Glauber dynamics of the Ising model with mixed couplings on the Shastry–Sutherland lattice

Every site of the Shastry–Sutherland lattice (each site has 4 axial bonds and 1 diagonal bond) has a spin + or −. A configuration's weight has a factor 4/3 per axial bond with equal spins and 1/2 per diagonal bond with equal spins. At rate 1 each site is redrawn given the rest. Bound the generator's least nonzero decay rate Δ, for all large periodic systems whose sides are multiples of 6 cells.

All bounds and ranges are rounded outwards (lower limits down, upper ones up). The percentage width comes from the printed bounds.

Dobrushin's bound. A one-site difference between two coupled copies heals at rate 1. It spreads to a neighbour no faster than its influence, the total variation by which it changes that neighbour's law. So Δ ≥ 1 − Σ influence. Throughout, outside neighbours are treated as independent, even if shared or adjacent, which only adds cases. A site's law, as one neighbour (the partner) changes, with one row for each value of its odds:
other neighbours | odds +:− without the partner | P(+) if the partner is +, − | influence (decimals rounded up)
axial bond:
axial +++, diagonal + | 32:27 | 128/209, 8/17 | 504/3553
axial +++, diagonal − | 128:27 | 512/593, 32/41 | 0.0830
axial ++−, diagonal + | 2:3 | 8/17, 1/3 | 7/51
axial ++−, diagonal − | 8:3 | 32/41, 2/3 | 14/123
axial +−−, diagonal + | 3:8 | 1/3, 9/41 | 14/123
axial +−−, diagonal − | 3:2 | 2/3, 9/17 | 7/51
axial −−−, diagonal + | 27:128 | 9/41, 81/593 | 0.0830
axial −−−, diagonal − | 27:32 | 9/17, 81/209 | 504/3553
diagonal bond:
axial ++++ | 256:81 | 128/209, 512/593 | 0.2510
axial +++− | 16:9 | 8/17, 32/41 | 216/697
axial ++−− | 1:1 | 1/3, 2/3 | 1/3
axial +−−− | 9:16 | 9/41, 9/17 | 216/697
axial −−−− | 81:256 | 81/593, 81/209 | 0.2510
With the largest influences rounded up, 1 − (4·0.1419 + 1·1/3) gives Δ ≥ 0.0990.

Pairs. Minus the generator is a sum H of projectors hₓ = 1 − (conditional average over site x), which commute unless adjacent, so H² ≥ H + Σ{h,h′} over bonds. Also {h,h′} ≥ −c(h + h′), with c the two sites' maximal correlation given the rest. The largest distinct values:
bond | their odds without each other | joint weights | c²
axial | 32:27, 32:27 | [[1024,648], [648,729]] | 326592²/(1672·1377·1672·1377) = 0.02012
diagonal | 1:1, 1:1 | [[1,2], [2,1]] | 3²/(3·3·3·3) = 1/9
So the largest c on each bond equals the largest influence, and this gains nothing on Dobrushin.

The coefficient of h may depend on the other sites, which h leaves alone. An exact check shows {h,h′} + ah + a′h′ ≥ 0 with these a, listed by the site's odds without its partner, for partner +, −:
axial bond: 32:27 → 0.156, 0.133; 128:27 → 0.094, 0.082; 2:3 → 0.139, 0.137; 8:3 → 0.125, 0.111; 3:8 → 0.111, 0.125; 3:2 → 0.137, 0.139; 27:128 → 0.082, 0.094; 27:32 → 0.133, 0.156
diagonal bond: 256:81 → 0.206, 0.455; 16:9 → 0.281, 0.374; 81:256 → 0.455, 0.206; 1:1 → 0.334, 0.334; 9:16 → 0.374, 0.281
Over its bonds, a site's a add up, for example, to 4·0.156 + 0.206 = 0.83 amid axial ++++, diagonal +; 0.133 + 3·0.139 + 0.281 = 0.831 amid axial +++−, diagonal +; 2·0.137 + 2·0.111 + 0.334 = 0.83 amid axial ++−−, diagonal +; 0.082 + 3·0.125 + 0.374 = 0.831 amid axial +++−, diagonal −; 2·0.111 + 2·0.137 + 0.334 = 0.83 amid axial ++−−, diagonal −; 3·0.125 + 0.082 + 0.374 = 0.831 amid axial +−−−, diagonal +; 3·0.139 + 0.133 + 0.281 = 0.831 amid axial +−−−, diagonal −. The largest possible sum is 0.831, so Δ ≥ 0.169.

Clusters. A semidefinite program shares the products in H² among the bonds and the connected sets of k sites, so that each set's Σb{h,h′} + Σah is ≥ 0 for every boundary. Then Δ ≥ 1 − Σa, summed over the sets that contain a site.
k | shapes | boundary cases | Δ ≥ (each a constant) | Δ ≥ (each a depends on the neighbours) | unknowns in the latter | seconds
2 | 2 | 51 | 0.0992 | 0.172 | 26 | 0.05
3 | 3 | 487 | 0.559 | 0.575 | 143 | 1
Without the positive products of non-neighbours, k = 3 gives 0.575.

Upper bound. Δ ≤ ⟨H²⟩/⟨H⟩ for any test function. Take Σεₓuₓ, with u = 1, −1 on +, − and ε having phases in multiples of π/3 whose differences have mean cosine 1/2 on axial bonds and −1/2 on diagonal bonds (averaging over the pattern's symmetric images gives every such bond that mean). With dₓ = hₓuₓ, the ratio is 1 + 2Σ_bonds Re(ε*ε′)⟨dd′⟩/Σ_sites |ε|²⟨d²⟩. Each average lies between its extremes over all boundary conditions of a surrounding patch:
patch | ⟨d²⟩ | ⟨dd′⟩ axial | ⟨dd′⟩ diagonal | Δ ≤
9 sites (0.03 s) | 0.814 to 0.877 | −0.111 to −0.099 | 0.256 to 0.276 | 0.629
14 sites (0.06 s) | 0.841 to 0.865 | −0.109 to −0.102 | 0.26 to 0.273 | 0.614
20 sites (1 s) | 0.855 to 0.859 | −0.107 to −0.104 | 0.2681 to 0.269 | 0.602
Per cell, the last is 1 + (−8·0.104 − 2·0.2681)/(4·0.859). So 0.575 ≤ Δ ≤ 0.602, a width of 4.5% of the upper bound.